Proving Temple's hypothesis for ¹Σ⁺, ³Σ⁺ and ³Π in LiHe₂H⁶⁺ (line with spacings R, 3R/2 and R, R = 1.25 bohr)

Two electrons move in the continuum around fixed nuclei: Li, He(1), He(2) and H lie on a line in that order, with spacings R, 3R/2 and R, where R = 1.25. In atomic units Ĥ = h₁ + h₂ + 1/r₁₂, with h = −∇²/2 − 3/r_Li − 2/r_He(1) − 2/r_He(2) − 1/r_H. Energies omit the nuclear repulsion, 2/1.25 + 6/1.25 + 4/1.875 + 2/3.125 + 6/3.125 + 3/4.375 ≈ 11.779. The point group is C∞v, of whose rotations about the z axis only multiples of 45° are used to sort the states. In each of the sectors ¹Σ⁺ (totally symmetric), ³Σ⁺ and ³Π (transforming like x), the levels are E₀ ≤ E₁ ≤ …, with each multiplet counted once. How much repulsion must a bound on E₁ keep for Temple's inequality to bound E₀?

Bounds are rounded outwards (lower ones and ρ down, upper ones up). Gaps and widths come from the printed numbers, and the gaps are rounded up.

For a normalized ψ of K symmetrized correlated Gaussians, λ = ⟨Ĥ⟩ is an upper bound and r = (Ĥ − λ)ψ is the residual. If λ < ρ ≤ E₁, then (Ĥ − E₀)(Ĥ − ρ) ≥ 0, which gives Temple's E₀ ≥ λ − ‖r‖²/(ρ − λ). Even with half its kinetic energy, h is certified to stay above −14.1. So with T the electrons' kinetic energy and any s > 0, Ĥ + c ≥ (T + s)/2 for c = 28.2 + s/2. Dividing the product by Ĥ + c discounts the residual's short wavelengths, and gives the weighted bound E₀ ≥ λ − μ(ρ + c)/(ρ − λ) for a certified μ ≥ 2⟨r|(T + s)⁻¹|r⟩. Both norms are rounded up far enough to cover the rounding of λ.

The states of h below −1.82 are counted by the eigenvalues above 1 of its Birman–Schwinger kernel. Expanding that in 1540 Sturmians, with a bound on the rest, shows that eigenvalue number 19 is at most 0.977, so there are only 18: 8×σ + 4×π + δ. Gaussian orbitals |i⟩ approximate those, and 4×σ + 2×π more, marked °, allow for correlation. Bounds on their residuals prove h ≥ Σ eᵢ|i⟩⟨i| − 1.82(1 − P), where P projects on all 26. These are the main ones used below, with their radius about the centre of charge, their mean inverse distance from each kind of centre (which shows where they sit) and their e:

orbital | √⟨r²⟩ | ⟨1/r_Li⟩ | ⟨1/r_He(1)⟩ | ⟨1/r_He(2)⟩ | ⟨1/r_H⟩ | e
1σ | 1.61 | 2.79 | 0.98 | 0.34 | 0.24 | −7.094
2σ | 1.06 | 1.03 | 1.92 | 0.64 | 0.35 | −5.392
3σ | 1.66 | 0.42 | 0.72 | 1.94 | 0.77 | −4.737
1π | 1.68 | 0.79 | 0.82 | 0.42 | 0.28 | −3.433
4σ | 2.1 | 0.50 | 0.69 | 0.73 | 0.84 | −3.045
5σ | 2.3 | 0.70 | 0.59 | 0.43 | 0.40 | −2.836
2π | 2.0 | 0.51 | 0.55 | 0.64 | 0.43 | −2.758
7σ | 2.5 | 0.52 | 0.53 | 0.86 | 0.64 | −2.458
3π | 2.5 | 0.50 | 0.54 | 0.51 | 0.44 | −2.182
4π | 3.0 | 0.43 | 0.45 | 0.34 | 0.27 | −1.925
8σ | 3.0 | 0.38 | 0.51 | 0.47 | 0.55 | −1.861
5π° | 2.2 | 1.19 | 0.70 | 0.39 | 0.27 | −1.278

Without repulsion a configuration has its bare energy, the sum of its e. A state with an electron outside P is only known to lie above −7.094 − 1.82 = −8.914, a ceiling on every bound from these orbitals. Bazley's projection restores part of the repulsion: by Cauchy–Schwarz, 1/r₁₂ is at least the operator that is (Q r₁₂ Q)⁻¹ on a set Q of configurations and 0 elsewhere, so that replacement lowers every level. A bound is set either by an eigenvalue of the matrix inside Q or by something left outside. Q starts from the lowest two configurations. Each later step adds the lowest one outside if that holds the bound down, and otherwise the one that gains most at that step. The first few give a certificate: with their bare energies D on a diagonal and a rounded matrix M ≥ Q r₁₂ Q, completing squares in D + M⁻¹ − x leaves as many negative ones as there are eigenvalues below x. That is done with the exact M⁻¹ and shown rounded, without terms under 0.0005, and rounding M and x can leave it a little below the table's row for the same configurations. The conclusions use each table's last row, and not these short certificates. Each table also shows how far below λ the two bounds on E₀ fall with that ρ, rounded up.

¹Σ⁺ has 12·13/2 (σ⊗σ) + 6·7/2 (π⊗π) + 1·2/2 (δ⊗δ) = 100 configurations. With K = 256 (52 s), λ = −12.672443, ‖r‖² = 0.361, s = 5, c = 30.7 and μ = 5.69×10⁻⁶.

added to Q | its bare energy | ρ set by | ρ | ρ − λ | Temple gap | weighted gap
nothing |  | 1σ 2σ | −12.486 | 0.186443 | 1.94 | 0.000556
(1σ)² | −7.094 − 7.094 = −14.188 | 1σ 2σ | −12.486 | 0.186443 | 1.94 | 0.000556
1σ 2σ | −7.094 − 5.392 = −12.486 | 1σ 3σ | −11.831 | 0.841443 | 0.430 | 0.000128
1σ 3σ | −7.094 − 4.737 = −11.831 | Q's matrix | −11.710 | 0.962443 | 0.376 | 0.000113
(2σ)² | −5.392 − 5.392 = −10.784 | Q's matrix | −11.705 | 0.967443 | 0.374 | 0.000112
1σ 7σ | −7.094 − 2.458 = −9.552 | Q's matrix | −11.701 | 0.971443 | 0.372 | 0.000112
2σ 5σ | −5.392 − 2.836 = −8.228 | Q's matrix | −11.699 | 0.973443 | 0.371 | 0.000112
all 100 |  | Q's matrix | −11.670 | 1.002443 | 0.361 | 0.000109

Dropping the repulsion already gives ρ > λ. For the first three, with x = −11.711:

rows of M | rows of M⁻¹, to four decimals | diagonal of D + M⁻¹ − x
0.806  −0.223  −0.028 | 1.3088  0.2390  0.0582 | −1.1682
−0.223  1.354  −0.545 | 0.2390  0.8434  0.1626 | 0.0684
−0.028  −0.545  2.868 | 0.0582  0.1626  0.3801 | 0.2601

The quadratic form is about −1.168(v₁ − 0.205v₂ − 0.050v₃)² + 0.263(v₃ + 0.663v₂)² + 0.0015v₂². Outside Q nothing is below (2σ)² at −10.784, so E₁ ≥ −11.711, against the table's −11.710.

³Σ⁺ has 12·11/2 (σ⊗σ) + 6·5/2 (π⊗π) = 81 configurations. With K = 256 (45 s), λ = −11.813391, ‖r‖² = 0.504, s = 5, c = 30.7 and μ = 1.88×10⁻⁵.

added to Q | its bare energy | ρ set by | ρ | ρ − λ | Temple gap | weighted gap
nothing |  | 1σ 3σ | −11.831 | −0.017609 | no bound | no bound
1σ 2σ | −7.094 − 5.392 = −12.486 | 1σ 3σ | −11.831 | −0.017609 | no bound | no bound
1σ 3σ | −7.094 − 4.737 = −11.831 | Q's matrix | −11.440 | 0.373391 | 1.35 | 0.000970
1σ 4σ | −7.094 − 3.045 = −10.139 | Q's matrix | −11.426 | 0.387391 | 1.31 | 0.000936
1σ 8σ | −7.094 − 1.861 = −8.955 | Q's matrix | −11.424 | 0.389391 | 1.30 | 0.000931
2σ 3σ | −5.392 − 4.737 = −10.129 | Q's matrix | −11.421 | 0.392391 | 1.29 | 0.000924
1σ 7σ | −7.094 − 2.458 = −9.552 | Q's matrix | −11.420 | 0.393391 | 1.29 | 0.000922
all 81 |  | Q's matrix | −11.403 | 0.410391 | 1.23 | 0.000884

In this order it takes two configurations to lift ρ above λ. For the first three, with x = −11.427:

rows of M | rows of M⁻¹, to four decimals | diagonal of D + M⁻¹ − x
1.601  −0.467  −0.119 | 0.6617  0.1150  0.0478 | −0.3973
−0.467  2.894  −0.499 | 0.1150  0.3763  0.0708 | −0.0277
−0.119  −0.499  2.846 | 0.0478  0.0708  0.3658 | 1.6538

The quadratic form is about 1.654(v₃ + 0.029v₁ + 0.043v₂)² − 0.399(v₁ − 0.283v₂)² + 0.0013v₂². Outside Q nothing is below 2σ 3σ at −10.129, so E₁ ≥ −11.427, against the table's −11.426.

³Π has 12·6 (σ⊗π) + 6·1 (π⊗δ) = 78 configurations. With K = 256 (63 s), λ = −9.86368, ‖r‖² = 0.342, s = 10, c = 33.2 and μ = 4.89×10⁻⁵. This ψ also reaches ³Φ, which Bazley's bound puts above −8.914.

added to Q | its bare energy | ρ set by | ρ | ρ − λ | Temple gap | weighted gap
nothing |  | 1σ 2π | −9.852 | 0.01168 | 29.3 | 0.09775
1σ 1π | −7.094 − 3.433 = −10.527 | 1σ 2π | −9.852 | 0.01168 | 29.3 | 0.09775
1σ 2π | −7.094 − 2.758 = −9.852 | Q's matrix | −9.431 | 0.43268 | 0.791 | 0.00269
1σ 5π° | −7.094 − 1.278 = −8.372 | Q's matrix | −9.422 | 0.44168 | 0.775 | 0.00264
1σ 3π | −7.094 − 2.182 = −9.276 | Q's matrix | −9.412 | 0.45168 | 0.758 | 0.00258
1σ 4π | −7.094 − 1.925 = −9.019 | Q's matrix | −9.409 | 0.45468 | 0.753 | 0.00256
2σ 3π | −5.392 − 2.182 = −7.574 | Q's matrix | −9.407 | 0.45668 | 0.749 | 0.00255
all 78 |  | Q's matrix | −9.397 | 0.46668 | 0.733 | 0.00250

Dropping the repulsion already gives ρ > λ. For the first three, with x = −9.423:

rows of M | rows of M⁻¹, to four decimals | diagonal of D + M⁻¹ − x
1.648  −0.413  −0.102 | 0.6374  0.1081  0.0574 | −0.4666
−0.413  2.606  −0.319 | 0.1081  0.4109  0.0820 | −0.0181
−0.102  −0.319  1.732 | 0.0574  0.0820  0.5959 | 1.6469

The quadratic form is about 1.647(v₃ + 0.035v₁ + 0.050v₂)² − 0.469(v₁ − 0.224v₂)² + 0.0014v₂². Outside Q nothing is below 1σ 3π at −9.276, so E₁ ≥ −9.423, against the table's −9.422.

Below, E₀ is enclosed by λ and the smallest gap. Separate Ritz calculations bound E₁ from above. The width of E₀'s enclosure is given relative to the ionization energy (the ion's ground energy, from a separate trial function, less this level's upper bound: −7.091 + 12.672 = 5.581 for ¹Σ⁺, −7.091 + 11.813 = 4.722 for ³Σ⁺, −7.091 + 9.863 = 2.772 for ³Π).

sector | leading configurations of E₀ → E₁ (uncertified) | E₀ | width | E₁ | E₁ − E₀
¹Σ⁺ | (1σ)² (90%) → 1σ 3σ (54%) | [−12.672552, −12.672443] | 0.0020% | [−11.67, −11.632] | [1.002, 1.041]
³Σ⁺ | 1σ 2σ (88%) → 1σ 3σ (88%) | [−11.814275, −11.813391] | 0.019% | [−11.403, −11.389] | [0.410, 0.426]
³Π | 1σ 1π (91%) → 1σ 2π (86%) | [−9.86618, −9.86368] | 0.090% | [−9.397, −9.375] | [0.466, 0.492]

The lowest triplet is ³Σ⁺, as the same methods give ³Π ≥ −9.86618 and at least −8.914 in every other sector.